Ising model on the rectangular lattice, with J₁, J₂, J₄, W and h

The infinite rectangular lattice consists of the integer points (x, y), with metric R² = x² + 2y². Each site has a spin σ = ±1, and H = Σ J σᵢσⱼ + Σ W σᵢσⱼσₖ − Σ h σᵢ, counting each pair once, with couplings labelled by symmetry class. W acts on every image of the straight row (0,0), (0,1), (0,2) (1 per site).

class | R² | example | pairs per site
1 | 1 | (0,0) to (1,0) | 1
2 | 2 | (0,0) to (0,1) | 1
4 | 4 | (0,0) to (2,0) | 1

Bound the ground-state energy per site, E₀, for (J₁, J₂, J₄, W, h) = (3, 2, 1, −1, 8), (3, −2, 1, 1, 5), (−20, 19, 21, −3, 45), (3, 1, −1, 1, 6) and (10, −2, 5, 3, 1).

With spatial averages M = ⟨σ⟩, C = ⟨σᵢσⱼ⟩ and T = ⟨σᵢσⱼσₖ⟩, the energy per site is E = J₁C₁ + J₂C₂ + J₄C₄ + WT − hM. An inequality that holds in every state of a small cluster can be averaged over all the cluster's symmetry images. That makes it a linear constraint on these moments in any configuration, periodic or not. Below, a, b, c, … are the values on a cluster's sites, in order, and brackets give the classes of their pairs. Each step adds a constraint that the last optimum violates, and minimizes E again. The steps were picked from a wider search, with the final certificate known.

For (3, 2, 1, −1, 8), E = −8M + 3C₁ + 2C₂ + C₄ − T. Term by term, E ≥ −15 at the moments (M, C₁, C₂, C₄, T) = (1, −1, −1, −1, 1).
On the pair a (0,0), b (1,0) [in class 1], L₁ = ⟨(1−a)(1−b)⟩ = 1 − 2M + C₁ ≥ 0. It was −2 at the last optimum; now linear programming gives E ≥ −9 at (1, 1, −1, −1, 1).
On (0,0), (2,0) [in class 4], L₂ = ⟨(1−a)(1−b)⟩ = 1 − 2M + C₄ ≥ 0. It was −2; now E ≥ −7 at (1, 1, −1, 1, 1).
On (0,0), (0,1) [in class 2], L₃ = ⟨(1−a)(1−b)⟩ = 1 − 2M + C₂ ≥ 0. It was −2, but (0, −1, −1, −1, 1) still reaches −7.
On the straight row a (0,0), b (1,0), c (2,0) [ab, bc in class 1; ac in 4], ⟨(a+b+c)²⟩ = 3 + 4C₁ + 2C₄ ≥ 1, as the sum is odd, so L₄ = 1 + 2C₁ + C₄ ≥ 0. It was −2; now E ≥ −17/3 at (1/3, −1/3, −1/3, −1/3, 1).
On (0,0), (0,1), (0,2), add these lines, whose means follow the arrows:
  −(a + c) → −2M
  ab + bc → 2C₂
  −2abc → −2T
Over 2³ states the least sum is −2, so L₅ = 1 − M + C₂ − T ≥ 0. It was −2/3; now E ≥ −5 at (1/3, −1/3, −1/3, −1/3, 1/3).
The certificate is E + 5 = 2L₁ + (1/2)L₂ + L₃ + (1/2)L₄ + L₅, in which no term is negative. From above, a search of periodic cells suggests σ = −1 only where 2x + 3y ≡ 0, 1 mod 6 (6-site cell). Per cell 4 of 6, 4 of 6 and 4 of 6 pairs are antiparallel, which matches the optimum, so E₀ = −5.
Relative to the ordering energy (a uniformly random configuration’s energy minus this one’s), 5, the gap went 200%, 80%, 40%, 40%, 13%, 0, and dropping one constraint reopens it to 80% (L₁), 10% (L₂), 13% (L₃), 20% (L₄) or 13% (L₅). The simpler choice of σ = −1 only where x + y ≡ 0 mod 2 (2-site cell) has moments (0, −1, −1, 1, 0), so the certificate's nonzero term is L₂ = 2, and it lies (1/2)·2 = 1 above the lower bound.

For (3, −2, 1, 1, 5), E = −5M + 3C₁ − 2C₂ + C₄ + T. With L₁ to L₅, E ≥ −6 at (1/3, −1/3, 1, −1/3, −1).
On the sites of L₅, add:
  −(a + c) → −2M
  −(ab + bc) → −2C₂
  2abc → 2T
Over 2³ states the least sum is −2, so L₆ = 1 − M − C₂ + T ≥ 0. It was −4/3; now E ≥ −14/3 at (1/3, −1/3, 1, −1/3, 1/3).
The certificate is E + 14/3 = (5/3)L₁ + (1/3)L₂ + (2/3)L₄ + L₆ + (1 − C₂). Take σ = −1 only where x ≡ 0 mod 3 (3-site cell). Per cell 2 of 3, 0 of 3 and 2 of 3 pairs are antiparallel, which matches the optimum, so E₀ = −14/3.
Relative to the ordering energy, 14/3, the gap went 29%, 0, and dropping one constraint reopens it to 71% (L₁), 7.1% (L₂), 29% (L₄) or 29% (L₆). For general couplings the multipliers are (J₁ − 2J₄ − W + h)/3 on L₁, (4J₄ + h − 2J₁ − W)/6 on L₂, (2J₁ + 2J₄ + W − h)/6 on L₄, W on L₆ and −J₂ − W on (1 − C₂). Varying J₂ alone, the proof holds for J₂ ≤ −1. Above −1 the structure is beaten by σ = −1 only where x − y ≡ 0 mod 3 (3-site cell), with moments (1/3, −1/3, −1/3, −1/3, −1).

For (−20, 19, 21, −3, 45), E = −45M − 20C₁ + 19C₂ + 21C₄ − 3T. With L₁ to L₆, E ≥ −60 at (0, 1, −1, −1, 0).
On the sites of L₄, (a−b+c)² ≥ 1 gives L₇ = 1 − 2C₁ + C₄ ≥ 0. It was −2; now E ≥ −40 at (0, 0, −1, −1, 0).
The certificate is E + 40 = 11L₂ + 10L₃ + 3L₅ + 10L₇ + 6(1 + C₂). Take σ = −1 only where x + 2y ≡ 0, 1 mod 4 (4-site cell). Per cell 2 of 4, 4 of 4 and 4 of 4 pairs are antiparallel, which matches the optimum, so E₀ = −40.
Relative to the ordering energy, 40, the gap went 50%, 0, and dropping one constraint reopens it to 13% (L₂), 50% (L₃), 7.5% (L₅) or 50% (L₇). As M = −(1/2)L₃ + (1/2)(1 + C₂), any configuration within ε of E₀ has −(1/20)ε ≤ M ≤ (1/12)ε.

For (3, 1, −1, 1, 6), E = −6M + 3C₁ + C₂ − C₄ + T. With L₁ to L₇, E ≥ −6 at (0, −1, −1, 1, −1).
On the sites of L₅, add:
  a + c → 2M
  ab + bc → 2C₂
  2abc → 2T
Over 2³ states the least sum is −2, so L₈ = 1 + M + C₂ + T ≥ 0. It was −1; now E ≥ −16/3 at (1/3, −1/3, −1/3, 1, −1).
The certificate is E + 16/3 = 3L₁ + (1/3)L₃ + (2/3)L₈ + (1 − C₄) + (1/3)(1 + T). Take σ = −1 only where 3x + 2y ≡ 0, 1 mod 6 (6-site cell). Per cell 4 of 6, 4 of 6 and 0 of 6 pairs are antiparallel, which matches the optimum, so E₀ = −16/3.
Relative to the ordering energy, 16/3, the gap went 13%, 0, and dropping one constraint reopens it to 50% (L₁), 13% (L₃) or 13% (L₈). For general couplings the multipliers are J₁ on L₁, (J₂ + h − 2J₁)/3 on L₃, (2J₁ + 2J₂ − h)/3 on L₈, −J₄ on (1 − C₄) and (3W + h − 2J₁ − 2J₂)/3 on (1 + T). Varying h alone, the proof holds for 5 ≤ h ≤ 8. Below 5 the structure is beaten by σ = −1 only where x + y ≡ 0 mod 2 (2-site cell), with moments (0, −1, −1, 1, 0).

For (10, −2, 5, 3, 1), E = −M + 10C₁ − 2C₂ + 5C₄ + 3T. With L₁ to L₈, E ≥ −9 at (−1, −1, 1, 1, −1).
On the sites of L₁, L₉ = ⟨(1+a)(1+b)⟩ = 1 + 2M + C₁ ≥ 0. It was −2; now E ≥ −17/2 at (−1/2, 0, 1/2, −1, −1).
On the sites of L₂, L₁₀ = ⟨(1+a)(1+b)⟩ = 1 + 2M + C₄ ≥ 0. It was −1; now E ≥ −25/3 at (−1/3, −1/3, 1/3, −1/3, −1).
On a (0,0), b (1,0), c (0,1), d (1,1), e (2,1), f (0,2), g (1,2), add:
  2(c + e) + b + g → 6M
  6cd + 4(ab + fg) + 2de → 16C₁
  −(bd + dg) − 2(ac + cf) → −6C₂
  4ce → 4C₄
  2(be + eg) − 2(ad + df) → 0, in a further class 3, with R² = 3
  6bdg + 4acf → 10T
Over 2⁷ states the least sum is −18, so L₁₁ = 9 + 3M + 8C₁ − 3C₂ + 2C₄ + 5T ≥ 0. It was −4/3; now E ≥ −41/5 at (−1/5, −1/5, 1/5, −3/5, −1).
On a (0,0), b (2,0), c (0,1), d (2,1), e (0,2), f (2,2), add:
  ab + cd + ef → 3C₄
  ace + bdf → 2T
Over 2⁶ states the least sum is −3, so L₁₂ = 3 + 3C₄ + 2T ≥ 0. It was −4/5; now E ≥ −73/9 at (−1/9, −1/3, 1/9, −1/3, −1).
The certificate is E + 73/9 = (13/3)L₄ + (3/2)L₆ + (1/6)L₁₁ + (1/9)L₁₂ + (4/9)(1 + T). Take σ = +1 only at (0,0), (2,0), (2,1), (0,2), with periods (3,0), (0,3) (9-site cell). Per cell 6 of 9, 4 of 9 and 6 of 9 pairs are antiparallel, which matches the optimum, so E₀ = −73/9.
Relative to the ordering energy, 73/9, the gap went 11%, 4.8%, 2.7%, 1.1%, 0, and dropping one constraint reopens it to 80% (L₄), 18% (L₆), 2.7% (L₁₁) or 1.1% (L₁₂). As C₄ = −1/3 + (1/3)L₁₂ − (2/3)(1 + T), any configuration within ε of E₀ has −1/3 − (3/2)ε ≤ C₄ ≤ −1/3 + 3ε.

The searches whose results were kept took 0.5 s.